Ground-state conditions that use the Hamiltonian: 6 electrons in 7 orbitals of the molecule BC(C)=COO

The molecule C₃H₇BO₂ (SMILES BC(C)=COO, with its heavy atoms numbered from the left). Bond lengths in Å: B–C2 1.53; C2–C4 1.35; B–H7 1.17. We keep 6 electrons in 7 atom-centred combinations of RHF/6-31G orbitals, and freeze the other 40. They are 1 = sp(B→C2), 2 = sp(C2→B), 3 = sp(B→H7), 4 = s(H7), 5 = p(C2), 6 = p(C4), 7 = p(B).

H = Σ h_pq E_pq + ½ Σ (pq|rs)(E_pq E_rs − δ_qr E_ps), where E_pq = a_p†a_q + b_p†b_q, and a and b annihilate up and down electrons. Our bounds are for this finite model, defined by these rounded integrals, with h_pq = h_qp, (pq|rs) = (qp|rs) = (rs|pq) and all others zero. Repulsion integrals under 2 were replaced by their mean field. All energies are in millihartree.
h11 = −2118, h22 = −2443, h33 = −2021, h44 = −1761, h55 = −2120, h66 = −1523, h77 = −1936, h12 = −469, h13 = −120, h14 = −47, h17 = −1, h23 = 17, h24 = −42, h25 = 1, h27 = 1, h34 = −392, h35 = 1, h45 = −1, h56 = −149, h57 = −84, h67 = −6
(11|11) = 624, (11|22) = 473, (11|33) = 520, (11|44) = 339, (11|55) = 361, (11|66) = 227, (11|77) = 485, (22|22) = 837, (22|33) = 346, (22|44) = 244, (22|55) = 624, (22|66) = 314, (22|77) = 344, (33|33) = 640, (33|44) = 464, (33|55) = 279, (33|66) = 186, (33|77) = 493, (44|44) = 858, (44|55) = 210, (44|66) = 145, (44|77) = 341, (55|55) = 626, (55|66) = 332, (55|77) = 288, (66|66) = 612, (66|77) = 197, (77|77) = 487
(12|12) = 14, (13|13) = 55, (14|14) = 7, (15|15) = 4, (17|17) = 59, (23|23) = 6, (25|25) = 71, (26|26) = 2, (27|27) = 2, (34|34) = 12, (37|37) = 60, (47|47) = 3, (56|56) = 6, (57|57) = 4
(11|12) = 28, (11|13) = 17, (11|14) = 19, (11|23) = −3, (11|34) = −15, (11|56) = −2, (22|12) = 7, (22|13) = 19, (22|14) = 15, (22|23) = −38, (22|34) = −11, (22|56) = −14, (22|57) = −7, (22|67) = 2, (33|12) = 2, (33|13) = 20, (33|23) = 16, (33|34) = 7, (33|57) = −11, (44|12) = −3, (44|13) = 20, (44|14) = −34, (44|23) = 13, (44|34) = 6, (44|57) = −7, (55|12) = −4, (55|13) = 15, (55|14) = 11, (55|23) = −27, (55|34) = −7, (55|56) = −7, (55|57) = −12, (55|67) = 2, (66|13) = −5, (66|14) = 8, (66|23) = −13, (66|24) = −2, (66|34) = −6, (66|56) = −8, (66|67) = −3, (77|12) = 8, (77|13) = 10, (77|14) = 8, (77|23) = 6, (77|34) = −6, (77|57) = −6
(12|13) = 5, (12|14) = 2, (12|57) = 5, (13|14) = −5, (13|23) = −3, (13|34) = 5, (13|57) = 2, (14|23) = −2, (14|34) = −2, (15|17) = 9, (15|25) = 5, (15|27) = 2, (15|37) = 4, (17|25) = 20, (17|27) = 3, (17|35) = −3, (17|37) = 31, (17|47) = 2, (25|26) = −6, (25|27) = 4, (25|35) = −5, (25|37) = 7, (27|37) = 3, (35|37) = −5, (37|47) = 3

We want to raise a lower bound on the energy E of the lowest singlet by using that it is an eigenstate, and not just any state. The variational 2-RDM (two-electron reduced density matrix) lower bound, or bootstrap, is a semidefinite program. Its unknowns are the one- and two-body moments (expectation values), and it minimizes ⟨H⟩ under conditions that the true state meets. The moments that it finds, the minimizer, need not be those of any state. They can be taken real, and averaged over spin rotations. They obey the sum rules ⟨N⟩ = 6, ⟨E_pq N⟩ = 6⟨E_pq⟩ and ⟨S²⟩ = 0, with ⟨b_p†a_q S₊⟩ = 0 since S₊ = Σ a_p†b_p annihilates a singlet. The usual conditions are ⟨O†O⟩ ≥ 0 for every O that removes two electrons (the P condition), adds two (Q) or moves one (G), and each splits into a singlet and a triplet block by the spin of O. We first tried the removal, attachment and spin-flip conditions below on top of P, Q and G, with thresholds just under the exact ones, but together they closed under 1% of the gap. So, to give them more to do, we start with P and Q alone. At each step we try further conditions, going on to larger ones, up to a limit, if none gains much. We shortlist them by their results, and from that list keep the cheapest that gains at least three quarters as much as the best.

For orbital 1, say, α1 = a1†a1, β1 = b1†b1, α1′ = 1 − α1, n1 = E11, m1 = 2 − n1, q1 = n1 − 1, S1 is its spin, and s1 and d1 project on single and double occupation. A configuration lists the number of electrons in each orbital. The upper bound comes from a trial state, here the lowest singlet eigenvector, at −8769.289. Its main configurations, with their weights rounded down, are 1111110 18.1%, 0211110 9.7%, 1102110 6.5%, 1120110 6.4%, 1111200 5.6%, 2011110 4.7%. Numbers are computed in floating point unless they are called proved. Proved bounds are rounded outwards. Unproved energies and gains can be off by 1 in their last digit, as we round them so that they add up. Working uses the printed numbers, an expectation value given without working uses the unrounded moments, and a 0 may be a small number rounded.

If O takes the state into sectors whose energies are all at least E + Δ, then ⟨O†[H, O]⟩ ≥ Δ⟨O†O⟩. With O a combination of single annihilators (removal) or creators (attachment), this is a matrix condition on the two-body moments, as in the extended Koopmans theorem. For spin flips, O is a combination of the a_p†b_q, and we add the same inequality for O†, which cancels the three-body terms.

We need proved thresholds Δ. The trial state proves E ≤ −8769.288, and P, Q and G prove these bounds on the neighbouring sectors, all rounded outwards.
Removing an electron gives a doublet, at least −8360.709. So removal energies are at least −8360.709 − (−8769.288) ≥ 408.
Adding an electron gives a doublet, at least −8679.120. So attachment energies are at least −8679.120 − (−8769.288) ≥ 90.
Flipping a spin gives a triplet, at least −8620.829. So spin-flip energies are at least −8620.829 − (−8769.288) ≥ 148.

Step 1. P and Q give −8881.391, which leaves a gap of 112.102. We show a few of the moments, rounded, in units of 10⁻³. We mostly pick ones that differ a lot from the trial state's, or that a test below depends on.
moment | meaning | trial state | minimizer
n7 | electrons in p(B) | 172 | 533
q1n7 | excess electrons in sp(B→C2) times electrons in p(B) | −58 | −450
q3n7 | excess electrons in sp(B→H7) times electrons in p(B) | −8 | −388
S5·S7 | spin correlation of p(C2) and p(B) | −51 | −241
E31 | an electron from sp(B→C2) to sp(B→H7) | −15 | 41
E65 | an electron from p(C2) to p(C4) | 853 | 546
E75 | an electron from p(C2) to p(B) | 397 | 492
Against the trial state, the minimizer changes the terms of H that move no electrons by −413.70. Among the others, it saves most on moving an electron from p(C2) to p(B) (−22.22), then an electron from sp(B→C2) to sp(B→H7) (−16.12), then an electron from sp(C2→B) to sp(B→H7) (−8.64).

The largest Δ at which each condition holds in the trial state is 424 for removal, 130 for attachment and 187 for spin flips, and in the minimizer 442, 189 and 45. That leaves out the eigenvectors of the right-hand side's matrix with eigenvalues under 0.0001.

At each step we search separately for broken removal, attachment and spin-flip inequalities, and reserve up to two numbered tests for them in this step, and up to one in each later step, even if other kinds of test promise more. To find the other numbered tests, we scan thousands of simple inequalities at the minimizer, and pick a few that it breaks, favouring short ones with a large estimated gain. For contrast, we sometimes add one that it meets.

(1) This tests the energy of flipping a spin in p(C4) and p(B), with O = a6†b6 − a7†b7. We write out the commutator's largest terms, with the moments as plain numbers, and add the others last.
⟨[O†, [H, O]]⟩ = ⟨172 E65 + 121 E75 − 20 E71E25 + 20 E76 − 5 E21E75 + 16 S5·S6 − 12 E75m5 + …⟩ = 172(0.546) + 121(0.4916) − 20(−0.4912) + 20(0.3144) − 5(0.9369) + 16(−0.2825) − 12(0.2761) + (−2.87) ≈ 154.12
⟨O†O + OO†⟩ = ⟨n7 + s6 − 2 d7 − (8/3) S6·S7⟩ = 1.7243
With Δ = 148, ⟨[O†, [H, O]]⟩ − Δ⟨O†O + OO†⟩ = 154.12 − 148(1.7243) ≈ −101.08, which is impossible. The trial state gives 41.57. Mixing in 101.08/142.65 ≈ 71% of the trial state would repair it, so alone it can close at most that much of the gap.

(2) X = q1 + q3 + n7, the electrons in sp(B→C2), sp(B→H7) and p(B) less 2, takes integer values, so X² ≥ X.
⟨X⟩ = ⟨q1 + q3 + n7⟩ = −185 + (−171) + 533 = 177
⟨X²⟩ = ⟨2 + n7 − s1 − s3 + 2 d7 + 2 q1q3 + 2 q1n7 + 2 q3n7⟩ = 2000 + 533 − 671 − 600 + 2(7) + 2(−239) + 2(−450) + 2(−388) = −878
⟨½X(X − 1)⟩ = ½(−878) − ½(177) = −527.5, which is impossible. The trial state gives 458.

Erdahl's T1 condition is ⟨O†O + OO†⟩ ≥ 0 for any sum O of products of three annihilators. The three-body terms cancel. T2 is like T1, but for products of a creator followed by two annihilators. T2′ extends T2 by letting each of its two squares add its own single annihilators, on any of the same orbitals, to O. Braces limit O to some orbitals. Three sets in braces give the orbitals for each of O's three factors. Doublet or quartet limits O to that spin. We can ask that a few orbitals have a positive reduced density matrix, with only the electron numbers and spins that the other orbitals can complete. Its higher moments are new unknowns, shared with any other condition on those orbitals.
A condition's cost is its number of Lagrange multipliers: one for an equation or inequality, and r(r + 1)/2 for each spin block with r rows, which makes 3724 for P, Q and G. Its least eigenvalue is that of its matrix at the current minimizer, in the moments' units, with a row for each distinct product of operators. Its gain is the rise in the bound when we add it and solve again. A density matrix has a row for each allowed state. Higher moments are chosen to make the least eigenvalue as large as possible, even where kept conditions share them.
To search for good orbitals for a type of condition, we estimate the gains of many choices, solve with up to three of the most promising, and list the best. Other candidates may just take the orbitals of a numbered test. In all we solve with 13 conditions, and list 9.
condition | cost | least eigenvalue | gain
(1) alone | 1 | – | 7.080
attachment energies ≥ 90 | 28 | – | 0.000
removal energies ≥ 408 | 28 | – | 0.000
density matrix of {1,3,7} | 105 | −11 | 14.606
quartet T1 on {1,2,3,5,6,7} | 210 | −146 | 42.395
T2′ on {1,5}†{1,5}{2,6} | 336 | −204 | 46.505
triplet G | 1225 | −58 | 19.667
spin-flip energies ≥ 148 | 1225 | – | 11.091
singlet G | 1225 | −595 | 101.309
We keep singlet G, and the gap falls to 10.793.

Step 2. The unit is now 10⁻⁴.
moment | meaning | trial state | minimizer
s3 | sp(B→H7) singly occupied | 5829 | 5860
S1·S5 | spin correlation of sp(B→C2) and p(C2) | −129 | −322
S2·S4 | spin correlation of sp(C2→B) and s(H7) | 54 | 223
S3·S4 | spin correlation of sp(B→H7) and s(H7) | −4363 | −4473
E75 | an electron from p(C2) to p(B) | 3971 | 4029

(3) An odd number of electrons in s(H7) leaves a net spin. With Y = q4 and T = 2 S3 + S4, Y + 2Tz is odd, so its square is at least 1, and averaging over rotations gives 3Y² + 4T² ≥ 3.
⟨Y²⟩ = ⟨1 − s4⟩ = 10000 − 5916 = 4084
⟨T²⟩ = ⟨3 s3 + ¾ s4 + 4 S3·S4⟩ = 3(5860) + ¾(5916) + 4(−4473) = 4125
⟨3Y² + 4T² − 3⟩ = 3(4084) + 4(4125) − 30000 = −1248, which is impossible. The trial state gives 133.

(4) W = 8 S1·S2 + 3 S1·S5 vanishes unless sp(B→C2) has an unpaired electron. If only orbital 2 has one too, W ≥ −6, and if only 5 has, W ≥ −9/4. If both have, W is 11/4 in the quartet and −25/4 or ¾ in the doublets. So W ≥ −(25/4) s1.
⟨(25/4) s1 + 8 S1·S2 + 3 S1·S5⟩ = (25/4)(5613) + 8(−4238) + 3(−322) ≈ 211, so it holds. The trial state gives 1080.

The stability condition is ⟨[O†, [H, O]]⟩ ≥ 0 for every combination O of the E_pq, which keeps N and S and so can't lower the energy.
We solve with 13 conditions, and list 11.
condition | cost | least eigenvalue | gain
(4) alone | 1 | – | 0.000
density matrix of {3,4} | 15 | −13 | 0.870
attachment energies ≥ 90 | 28 | – | 0.000
removal energies ≥ 408 | 28 | – | 0.000
(3) for every choice of orbitals | 42 | – | 0.913
quartet T1 on {1,2,3,5,6,7} | 210 | −28 | 1.064
T2′ on {3,4}†{1,3,4}{1,3,4} | 321 | −73 | 1.615
T2′ on {1,5}†{1,5}{2,6} | 336 | −33 | 0.662
stability condition | 1225 | – | 0.000
triplet G | 1225 | −117 | 4.398
spin-flip energies ≥ 148 | 1225 | – | 0.000
The last addition has cut the gain of T2′ on {1,5}†{1,5}{2,6} from 46.505 to 0.662. We keep triplet G, and the gap falls to 6.395.

Step 3.
moment | meaning | trial state | minimizer
q3n7 | excess electrons in sp(B→H7) times electrons in p(B) | −79 | −153
S1·S5 | spin correlation of sp(B→C2) and p(C2) | −129 | −246
S2·S5 | spin correlation of sp(C2→B) and p(C2) | 123 | 237
E31 | an electron from sp(B→C2) to sp(B→H7) | −151 | −108
E65n6 | an electron from p(C2) to p(C4), times electrons in p(C4) | 3334 | 3286

(5) An odd number of electrons in sp(B→H7), s(H7) and p(B) leaves a net spin. With Y = q3 + q4 + n7 − 1 and T = S3 + S4 + S7, Y + 2Tz is odd, so 3Y² + 4T² ≥ 3.
⟨Y²⟩ = ⟨3 − 2 q3 − 2 q4 − n7 − s3 − s4 + 2 d7 + 2 q3q4 + 2 q3n7 + 2 q4n7⟩ = 30000 − 2(−94) − 2(34) − 1842 − 5840 − 5851 + 2(57) + 2(−4104) + 2(−153) + 2(13) = 8213
⟨T²⟩ = ⟨¾ s3 + ¾ s4 + ¾ s7 + 2 S3·S4 + 2 S3·S7 + 2 S4·S7⟩ = ¾(5840) + ¾(5851) + ¾(1728) + 2(−4373) + 2(76) + 2(−80) ≈ 1310
⟨3Y² + 4T² − 3⟩ = 3(8213) + 4(1310) − 30000 = −121, which is impossible. The trial state gives 67. So alone it can close at most 121/188 ≈ 64% of the gap.

(6) This tests the amplitude for moving an electron from p(C2) to p(C4) with the T1 operators u = a5a6b6, v = a5b5a6 and w = a6a7b7, writing (u,v) for ⟨u†v + vu†⟩.
(u,u) = ⟨α5α6β6 + α5′α6′β6′⟩ = ⟨½ − ½ s6 + ½ q5q6⟩ = 5000 − ½(6603) + ½(−2684) = 356.5
(v,v) = ⟨α5β5α6 + α5′β5′α6′⟩ = ⟨½ − ½ s5 + ½ q5q6⟩ = 5000 − ½(6292) + ½(−2684) = 512
(w,w) = ⟨α6α7β7 + α6′α7′β7′⟩ = ⟨½ − ½ q6 − ½ n7 + d7 + ½ q6n7⟩ = 5000 − ½(−1439) − ½(1842) + 57 + ½(−728) = 4491.5
(u,v) = ⟨b6†b5 − b6†b5α5 − b6†b5α6⟩ = ⟨−½ E65n6 + ½ E65m5⟩ = −½(3286) + ½(4153) = 433.5
(u,w) = ⟨−a7†b7†b6a5⟩ = ⟨−½ E75E76⟩ = −½(418) = −209
(v,w) = ⟨a7†b7†b5a5⟩ = ⟨½ E75²⟩ = ½(314) = 157
For O = 11u − 9v + w, (O,O) = 121(356.5) + 81(512) + 4491.5 − 198(433.5) + 22(−209) − 18(157) = −4157, which is impossible. The trial state gives 1070.

We solve with 20 conditions, and list 12. From a long list like this one we also drop some at random, but never the best of all.
condition | cost | least eigenvalue | gain
(5) alone | 1 | – | 0.033
attachment energies ≥ 90 | 28 | – | 0.000
removal energies ≥ 408 | 28 | – | 0.000
density matrix of {5,6,7} | 105 | −2.0 | 0.575
density matrix of {3,4,7} | 105 | −0.68 | 0.154
T2′ on {5,6,7}†{7}{5,6,7} | 252 | −15 | 0.175
T2′ on {3,4}†{1,3,4}{1,3,4} | 321 | −4.3 | 0.024
density matrices of {1,2,6}, {1,3,4}, {2,5,6} and {5,6,7} | 420 | −2.0 | 1.557
quartet T1 | 630 | −23 | 1.096
quartet T2 on {1,2,3,5,6,7}†{1,5,6}{2,5,6} | 666 | −23 | 0.822
T1 on {1,2,5,6,7} | 875 | −30 | 1.682
spin-flip energies ≥ 148 | 1225 | – | 0.000
We keep the density matrices of {1,2,6}, {1,3,4}, {2,5,6} and {5,6,7}, and the gap falls to 4.838.

Step 4.
moment | meaning | trial state | minimizer
q2q5 | excess electrons in sp(C2→B) times excess electrons in p(C2) | −466 | −512
S2·S5 | spin correlation of sp(C2→B) and p(C2) | 123 | 189
S4·S7 | spin correlation of s(H7) and p(B) | −35 | −89
E31 | an electron from sp(B→C2) to sp(B→H7) | −151 | −122
E75 | an electron from p(C2) to p(B) | 3971 | 4021
Against the trial state, the minimizer changes the terms of H that move no electrons by −5.75. Among the others, it saves most on moving an electron from p(C2) to p(B) (−1.15), then an electron from sp(B→C2) to sp(B→H7) (−1.11), then a pair from sp(B→H7) to p(B) (−0.76).

(7) This tests the amplitude for moving two electrons from sp(B→C2) and p(C2) to sp(B→H7) and p(B) with the T1 operators u = a1a2b5, v = a1b2a5 and w = a2a3b7.
(u,u) = ⟨α1α2β5 + α1′α2′β5′⟩ = ⟨¼ + ¼ q1q2 + ¼ q1q5 + ¼ q2q5 + ⅓ S1·S2 − ⅓ S1·S5 − ⅓ S2·S5⟩ = 4
(v,v) = ⟨α1β2α5 + α1′β2′α5′⟩ = ⟨¼ + ¼ q1q2 + ¼ q1q5 + ¼ q2q5 − ⅓ S1·S2 + ⅓ S1·S5 − ⅓ S2·S5⟩ = 2616
(w,w) = ⟨α2α3β7 + α2′α3′β7′⟩ = ⟨¼ − ¼ q2 − ¼ q3 + ¼ q2q3 + ¼ q2n7 + ¼ q3n7 + ⅓ S2·S3 − ⅓ S2·S7 − ⅓ S3·S7⟩ = 2179
(u,v) = ⟨−a2†b5†b2a5⟩ = ⟨⅔ S2·S5⟩ = 126
(u,w) = ⟨−a3†b7†b5a1⟩ = ⟨−⅓ E31E75 − ⅙ E71E35⟩ = 85
(v,w) = 0
For O = 20u − v − w, (O,O) = 400(4) + 2616 + 2179 − 40(126) − 40(85) + 2(0) = −2045, which is impossible. The trial state gives 3843.

We solve with 18 conditions, and list 10.
condition | cost | least eigenvalue | gain
removal energies ≥ 408 | 28 | – | 0.000
attachment energies ≥ 90 | 28 | – | 0.000
T1 on {2}{1,3}{5,7} | 46 | −10 | 0.081
T2′ on {1,2,7} | 606 | −7.3 | 0.036
quartet T1 | 630 | −20 | 0.857
T2′ on {1,2,3,7}†{1,2}{1,5} | 819 | −15 | 0.158
T1 on {1,2,5,6,7} | 875 | −27 | 0.863
spin-flip energies ≥ 148 | 1225 | – | 0.000
T2′ on {1,2,5,6,7}†{1,6}{2,5,6} | 2470 | −17 | 0.476
quartet T2 on {1,2,3,4,5,6,7}†{1,5,6,7}{2,5,6,7} | 2485 | −25 | 1.628
We keep quartet T2 on {1,2,3,4,5,6,7}†{1,5,6,7}{2,5,6,7}, and the gap falls to 3.210.

Step 5.
moment | meaning | trial state | minimizer
s4 | s(H7) singly occupied | 5828 | 5846
S3·S6 | spin correlation of sp(B→H7) and p(C4) | −18 | −86
S4·S7 | spin correlation of s(H7) and p(B) | −35 | −102
E75 | an electron from p(C2) to p(B) | 3971 | 4014
E43n4 | an electron from sp(B→H7) to s(H7), times electrons in s(H7) | 4961 | 4942

(8) This tests the amplitude for moving two electrons from sp(B→H7) and s(H7) to p(B) with the T1 operators u = a3a4b4, v = a3b3a4, w = a2a4b4 and x = a4a7b7.
(u,u) = ⟨α3α4β4 + α3′α4′β4′⟩ = ⟨½ − ½ s4 + ½ q3q4⟩ = 13
(v,v) = ⟨α3β3α4 + α3′β3′α4′⟩ = ⟨½ − ½ s3 + ½ q3q4⟩ = 16
(w,w) = ⟨α2α4β4 + α2′α4′β4′⟩ = ⟨½ − ½ s4 + ½ q2q4⟩ = 2029
(x,x) = ⟨α4α7β7 + α4′α7′β7′⟩ = ⟨½ − ½ q4 − ½ n7 + d7 + ½ q4n7⟩ = 4148
(u,v) = ⟨b4†b3 − b4†b3α3 − b4†b3α4⟩ = ⟨−½ E43n4 + ½ E43m3⟩ = 1
(u,w) = ⟨−a3†a2 + a3†a2α4 + a3†a2β4⟩ = ⟨½ E32q4⟩ = −77
(u,x) = ⟨−a7†b7†b4a3⟩ = ⟨−½ E73E74⟩ = 180
(v,w) = ⟨−a2†b4†b3a3⟩ = ⟨−½ E23E43⟩ = 14
(v,x) = ⟨a7†b7†b3a3⟩ = ⟨½ E73²⟩ = −150
(w,x) = ⟨−a7†b7†b4a2⟩ = ⟨−½ E72E74⟩ = 103
For O = 17u − 10v + w − x, (O,O) = 289(13) + 100(16) + 2029 + 4148 − 340(1) + 34(−77) − 34(180) − 20(14) + 20(−150) − 2(103) = −1030, which is impossible. The trial state gives 996. So alone it can close at most 1030/2026 ≈ 51% of the gap.

We solve with 13 conditions, and list 9.
condition | cost | least eigenvalue | gain
(8) alone | 1 | – | 0.033
removal energies ≥ 408 | 28 | – | 0.000
attachment energies ≥ 90 | 28 | – | 0.000
quartet T1 | 630 | −11 | 0.321
density matrix of {1,3,4,7} | 902 | −0.45 | 0.857
spin-flip energies ≥ 148 | 1225 | – | 0.000
T2′ on {1,2,3,4}†{1,3,4}{2,3,4} | 2380 | −23 | 0.369
T1 on {1,2,3,4,5,7} | 2695 | −18 | 1.043
T2 on {1,2,3,4,7}†{3,5,7}{3,4,6,7} | 6085 | −14 | 0.320
We keep the density matrix of {1,3,4,7}, and the gap falls to 2.353.

How much does the threshold matter? The least spin-flip energy, from the sectors' lowest eigenvalues, is 185.8. We impose the spin-flip condition with several thresholds, valid or not.
Δ | bound at the start | with our other additions
−52 | −8881.391 | −8771.642
148 | −8870.300 | −8771.642
192 | −8859.424 | −8771.516
217 | −8842.405 | −8691.106
287 | over 100 above the trial state | over 100 above the trial state
From Δ = 217 on, a result lies above the trial state's −8769.289. So a threshold that is only guessed can give a false bound.

Our five additions cost 6257. Leaving out each addition in turn would lose 13.065, 0.300, 0.178, 1.825 and 0.857. For comparison, P, Q and G leave 6.395 alone, or 0.111 with all of T2′.

For the conditions that we kept, the Lagrange multipliers write H as a constant plus terms with nonnegative expectation values (a sum-of-squares certificate, too long to print). Rounding them and the trial state, checking in exact arithmetic and rounding the result outwards proves −8771.642 ≤ E ≤ −8769.288.
Evaluating the certificate in the trial state shows where the remaining gap is, rounded so as to add up: 0.149 in P, 0.069 in Q, 0.773 in singlet G, 0.089 in triplet G, 0.109 in the density matrices of {1,2,6}, {1,3,4}, {2,5,6} and {5,6,7}, 0.935 in quartet T2 on {1,2,3,4,5,6,7}†{1,5,6,7}{2,5,6,7} and 0.229 in the density matrix of {1,3,4,7}.